A Delsarte–Yudin test of the harmonic frame {0, 1, 2, 4, 5, 7} modulo 11 as a ground state of 1/r⁴ on ℂP⁵

N = 11 pure states of a system with 6 levels act as classical particles. Unit vectors x and y have the distance r = √(1 − |⟨x,y⟩|²). The energy E sums 1/r⁴ over all 55 pairs, and E₀ is its minimum. The candidate is the states with amplitudes ω^(ja)/√6, where ω = exp(2πi/11), a runs over 0, 1, 2, 4, 5, 7, and j = 0, …, 10.

Bounds are rounded outwards (lower ones down, upper ones up).

Among the a, the differences 1, 2, …, 5 modulo 11 occur 3, 3, 3, 3, 3 times. So |Σ ω^(ja)|² = 3, 3, 3, 3, 3 for j = 1, …, 5, and dividing by 36 gives the squared overlaps.

With t = |⟨x,y⟩|², a pair has f(t) = 1/(1 − t)². The zonal polynomials of ℂP⁵ are P₁ = (6t − 1)/5, P₂ = (28t² − 14t + 1)/15, P₃ = (120t³ − 108t² + 24t − 1)/35, … Decimals are calculated from unrounded values, and then rounded.
t | partners n | f | P₁ | P₂ | P₃
1/12 | 10 | 144/121 | −1/10 | 1/540 | 23/2520
So E/N = ½ Σ n f = 720/121. The candidate's structure factors S_k = 1 + Σ n P_k are S₁ = 0, S₂ = 55/54, S₃ = 275/252, so it's a 1-design. Any configuration's S_k are sums of squares, and for h = Σ c_k P_k,
2E/N = 11c₀ − h(1) + Σ n (f − h) + Σ_(k≥1) c_k S_k.
A bound needs h ≤ f and c₁, c₂, … ≥ 0.

Equality needs h to touch f at the candidate's value of t, tangentially. That takes degree 1, which the design's strength covers. At t = 1/12, f = 144/121 and f′ = 3456/1331, so the tangent is h = 1872/1331 + (2880/1331) P₁. The slack f − h = (144/1331)(t − 1/12)²(35 − 24t)/(1 − t)² is nonnegative on [0, 1).

Hence E₀/N ≥ (11c₀ − h(1))/2 = (11 × 1872/1331 − 432/121)/2. Both slack sums vanish exactly on the candidate, so it is a ground state, and 5.95041 ≤ E₀/N ≤ 5.95042. Newton's products have no negative coefficient on P₁, P₂, …, so the proof works for every f with nonnegative derivatives: the candidate is universally optimal in Cohn and Kumar's sense.